Is there a gap in a four-state chain with the moves 13 ↔ 22, 21 ↔ 30 and 23 ↔ 32?

Each site of an infinite chain has the states |0⟩, |1⟩, |2⟩, |3⟩, and H = Σhᵢ, where hᵢ acts on 2 consecutive sites as 3P₁ + P₂ + P₃ + 2P₄, with orthogonal projectors on
P₁: 3|13⟩ − 2|22⟩
P₂: |21⟩ − |30⟩
P₃: 3|23⟩ + |32⟩
P₄: the span of |20⟩, |33⟩
Bound Δ, the infimum of the positive spectrum over all finite defects and domain walls between zero-energy states.

All bounds are rounded outwards (lower ones down, upper ones up). The percentage width comes from the printed bounds, as does the percentage after “at least”, which is rounded down.

The moves conserve the count N(1) + 2N(2) + 3N(3). Up to period 3, the repeating patterns on which no term acts are 0, 1, 01, 001, 011 and 031.

Upper bounds. H maps a finite defect in such patterns only to other shapes and positions of it, and any positive level among these is at least Δ. A search of thousands of defects for low levels gave these examples:
- …000 33 000…, …000 321 000… and …000 231 000… form a closed class, which stays in place. On it 10H = [[25,−5,0], [−5,6,3], [0,3,9]]. Here the lowest level is at most 0.3277, a root of 20x³ − 80x² + 79x − 18.
- …000 23 000…, …000 32 000…, …000 221 000… and …000 131 000… form a closed class, which stays in place. On it 130H = [[182,39,−65,0], [39,273,0,0], [−65,0,185,−180], [0,0,−180,270]]. Here the lowest level is at most 0.1912, a root of 260x⁴ − 1820x³ + 4131x² − 3267x + 486.
- …000 133 000… belongs to a closed class of 11 shapes, which stays in place. Here the lowest level is at most 0.164740.

On 3 sites, h₁+h₂ splits the strings on which it acts into connected classes. Those with the lowest nonzero levels are:
020 (and 7 more with this spectrum): 2
021 030 (and 4 more with this spectrum): [[1,−1], [−1,1]]/2, eigenvalues 0, 1
121 130 220: [[13,−13,0], [−13,67,−36], [0,−36,76]]/26, characteristic polynomial 26x³ − 156x² + 211x − 54, eigenvalues 0.334, 1.49, 4.18
123 132 213 222 303: [[117,39,0,0,0], [39,283,0,−180,0], [0,0,335,−180,−65], [0,−180,−180,240,0], [0,0,−65,0,65]]/130, characteristic polynomial x(3380x⁴ − 27040x³ + 67268x² − 58512x + 15633), eigenvalues 0, 0.503, 0.905, 2.46, 4.13
131 221 230 320: [[270,−180,0,0], [−180,185,−65,0], [0,−65,182,39], [0,0,39,273]]/130, characteristic polynomial 260x⁴ − 1820x³ + 4131x² − 3267x + 486, eigenvalues 0.191, 1.37, 2.21, 3.23
133 223 232 313 322: [[530,−180,0,0,0], [−180,237,39,0,0], [0,39,130,0,39], [0,0,0,270,−180], [0,0,39,−180,133]]/130, eigenvalues 0.00231, 0.838, 1.37, 3.05, …
231 321 330: [[9,3,0], [3,6,−5], [0,−5,25]]/10, characteristic polynomial 20x³ − 80x² + 79x − 18, eigenvalues 0.328, 1.05, 2.63
233 323 332: [[29,3,0], [3,10,3], [0,3,21]]/10, characteristic polynomial 100x³ − 600x² + 1091x − 564, eigenvalues 0.882, 2.17, 2.95

Lower bounds. Let εₘ be the least nonzero level of m consecutive terms with open ends. Terms more than 1 apart commute, so their products are ≥ 0, and ‖h‖ ≤ 3. Squaring the block and adding its translates, as Knabe did, then gives Δ ≥ (mεₘ − 3)/(m − 1), which no length below makes positive. More flexibly, a semidefinite program makes Σᵢⱼhᵢhⱼ/(m − |i − j|) − γΣhᵢ/m + Y⊗1 − 1⊗Y ≥ 0 on the block, where Y acts on the excited states of m − 1 terms, within each class of strings that they connect. Over all translates Y cancels and only distant products are missing, so H² ≥ γH and Δ ≥ γ.
m | largest matrix | εₘ ≥ | in the class of | unknowns in Y | γ | seconds
2 | 5 | 0.00230 | 133 | 5 | fails (≈ −1.1) | 0.04
3 | 14 | 0.00230 | 0133 | 69 | fails (≈ −0.22) | 0.1
4 | 41 | 0.00230 | 00133 | 623 | 0.164739 | 1
5 | 129 | 0.00230 | 000133 | – | not run | 0.3

What mattered at m = 4. Each version of that inequality is limited by a worst block state (uncertified), whose products at distance 0, 1, … add up to about the best γ, in units of its energy. With Y = 0 it has ≈0, ≈0, 39, 61% of its energy on successive terms (averaged over degenerate states), whereas Y forces equal shares.
version | % of its energy in the leading parts of h | products by distance | γ
Y = 0 | P₄: 39, P₁: 38, P₃: 23 | 2.143, −2.826, ≈0, ≈0 | none
no products beyond distance 1 | P₂: 53, P₁: 34, P₄: 11, P₃: 2 | 1.787, −1.874 | none
full | P₂: 61, P₃: 17, P₄: 11, P₁: 11 | 1.322, −1.164, 0.007, ≈0 | 0.164739

So 0.164739 ≤ Δ ≤ 0.164740, a width of under 0.001% of the upper bound. The level ε₅ ≤ 0.00231, with ≈0, ≈0, ≈0, 35, 65% of its energy on successive terms (averaged over its degenerate states), lies at least 98% below Δ: the ends put it inside the bulk gap.